19 free fermions in a decomino

· · A · ·
B C D E F
G H I J ·

A to J are unit squares. Spinless fermions fill the lowest 19 levels λₙ of the continuum −∇² in their union, which has hard walls. Bound each level and the total energy. Which level is sin πx sin πy?

Bounds are rounded outwards (lower ones down, upper ones up). Gaps and percentages come from the printed bounds.

With area 10, the Li–Yau bound on the sum is 2π×19²/10 ≥ 226.8. Cutting the region into rectangles, and freeing each side that isn't entirely wall, lowers every level. A rectangle's levels are π² times the sum of (half-waves/length)² along x and y:

piece | size | hard on | levels/π²
A | 1×1 | left, right, top | 1 + (1/2)² = 5/4; too high: 1 + (3/2)² = 13/4
BCGH | 2×2 | left, bottom, top | (1/4)² + (1/2)² = 5/16; (3/4)² + (1/2)² = 13/16; (1/4)² + 1 = 17/16; (3/4)² + 1 = 25/16; (5/4)² + (1/2)² = 29/16; (1/4)² + (3/2)² = 37/16; (5/4)² + 1 = 41/16; too high: (3/4)² + (3/2)² = 45/16
DEIJ | 2×2 | bottom | 0 + (1/4)² = 1/16; (1/2)² + (1/4)² = 5/16; 0 + (3/4)² = 9/16; (1/2)² + (3/4)² = 13/16; 1 + (1/4)² = 17/16; 0 + (5/4)² = 25/16; 1 + (3/4)² = 25/16; (1/2)² + (5/4)² = 29/16; (3/2)² + (1/4)² = 37/16; 1 + (5/4)² = 41/16; too high: (3/2)² + (3/4)² = 45/16
F | 1×1 | right, bottom, top | (1/2)² + 1 = 5/4; too high: (3/2)² + 1 = 13/4

Hard partitions raise every level:

piece | size | levels/π²
A, F | 1×1 | 1 + 1 = 2; too high: 1 + 2² = 5
BCDEGHIJ | 4×2 | (1/4)² + (1/2)² = 5/16; (1/2)² + (1/2)² = 1/2; (3/4)² + (1/2)² = 13/16; (1/4)² + 1 = 17/16; (1/2)² + 1 = 5/4; 1 + (1/2)² = 5/4; (3/4)² + 1 = 25/16; (5/4)² + (1/2)² = 29/16; 1 + 1 = 2; (1/4)² + (3/2)² = 37/16; (1/2)² + (3/2)² = 5/2; (3/2)² + (1/2)² = 5/2; (5/4)² + 1 = 41/16; (3/4)² + (3/2)² = 45/16; 1 + (3/2)² = 13/4; (3/2)² + 1 = 13/4; (7/4)² + (1/2)² = 53/16; too high: (5/4)² + (3/2)² = 61/16

Crouzeix–Raviart levels μₙ on triangles of diameter at most h give 1/λₙ ≤ 1/μₙ + (0.1893h)² (Liu). This proves λ₂₃ ≥ 39.6, which lets the Lehmann–Goerisch method turn 22 piecewise polynomial Ritz functions into lower bounds. Level by level, there are four lower bounds and two upper ones:

n | ≥ cut | ≥ enclosing 5×3 box | ≥ Liu | ≥ Lehmann | ≤ Ritz | ≤ partitioned
1 | 0.61 | 1.49 | 2.85 | 2.86228 | 2.86230 | 3.09
2 | 3.08 | 2.67 | 4.70 | 4.71882 | 4.71884 | 4.94
3 | 3.08 | 4.64 | 7.53 | 7.57352 | 7.57354 | 8.02
4 | 5.55 | 4.78 | 9.02 | 9.10393 | 9.10397 | 10.49
5 | 8.01 | 5.96 | 10.90 | 10.97705 | 10.97707 | 12.34
6 | 8.01 | 7.41 | 11.69 | 11.75718 | 11.75719 | 12.34
7 | 10.48 | 7.93 | 13.70 | 13.78473 | 13.78475 | 15.43
8 | 10.48 | 10.26 | 14.95 | 15.06266 | 15.06268 | 17.89
9 | 12.33 | 10.70 | 15.64 | 15.75176 | 15.75179 | 19.74
10 | 12.33 | 10.96 | 17.91 | 18.05027 | 18.05029 | 19.74
11 | 15.42 | 11.44 | 19.60 | 19.73920 | 19.73921 | 19.74
12 | 15.42 | 13.42 | 21.73 | 21.96939 | 21.96944 | 22.83
13 | 15.42 | 14.25 | 23.27 | 23.53048 | 23.53059 | 24.68
14 | 17.88 | 15.30 | 23.84 | 24.11710 | 24.11719 | 24.68
15 | 17.88 | 16.18 | 24.61 | 24.86182 | 24.86199 | 25.30
16 | 22.82 | 17.94 | 26.56 | 26.89572 | 26.89596 | 27.76
17 | 22.82 | 18.59 | 28.81 | 29.15769 | 29.15812 | 32.08
18 | 25.29 | 19.12 | 29.66 | 30.00983 | 30.01044 | 32.08
19 | 25.29 | 19.73 | 31.49 | 31.95946 | 31.96045 | 32.70

Below, bracketing sums the cut and partitioned columns, and the finer Liu row and the last row sum theirs. The other rows are separate runs. Rows with a polynomial degree use Lehmann–Goerisch and Ritz, on meshes that are plain or graded towards the re-entrant corners. Liu's totals are compared with the last upper bound.

method | size | total ≥ | total ≤ | gap/upper | time
bracketing | 4 and 3 pieces | 252 | 366 | 31% | –
Liu, h = 0.35 | 448 edges | 297.7 | – | 13% | 60 ms
Liu, h = 0.088 | 7552 edges | 338.4 | – | 1.0% | 1.2 s
degree 2 | 129 functions | no bound, as Ritz value 22 is 40.07 | 358.8 | – | 10 ms
degree 3 | 313 functions | 339.0 | 343.0 | 1.2% | 40 ms
degree 3, graded | 619 functions | 340.3 | 342.6 | 0.67% | 60 ms
degree 5, graded | 2661 functions | 341.8828 | 341.8859 | 0.00091% | 0.2 s

The function sin πx sin πy vanishes on every grid line, so 2π² = 19.739… is an exact level. Only the enclosure of λ₁₁ contains it, so it is that level, and simple. It has 10 nodal domains, where Courant's theorem allows 11.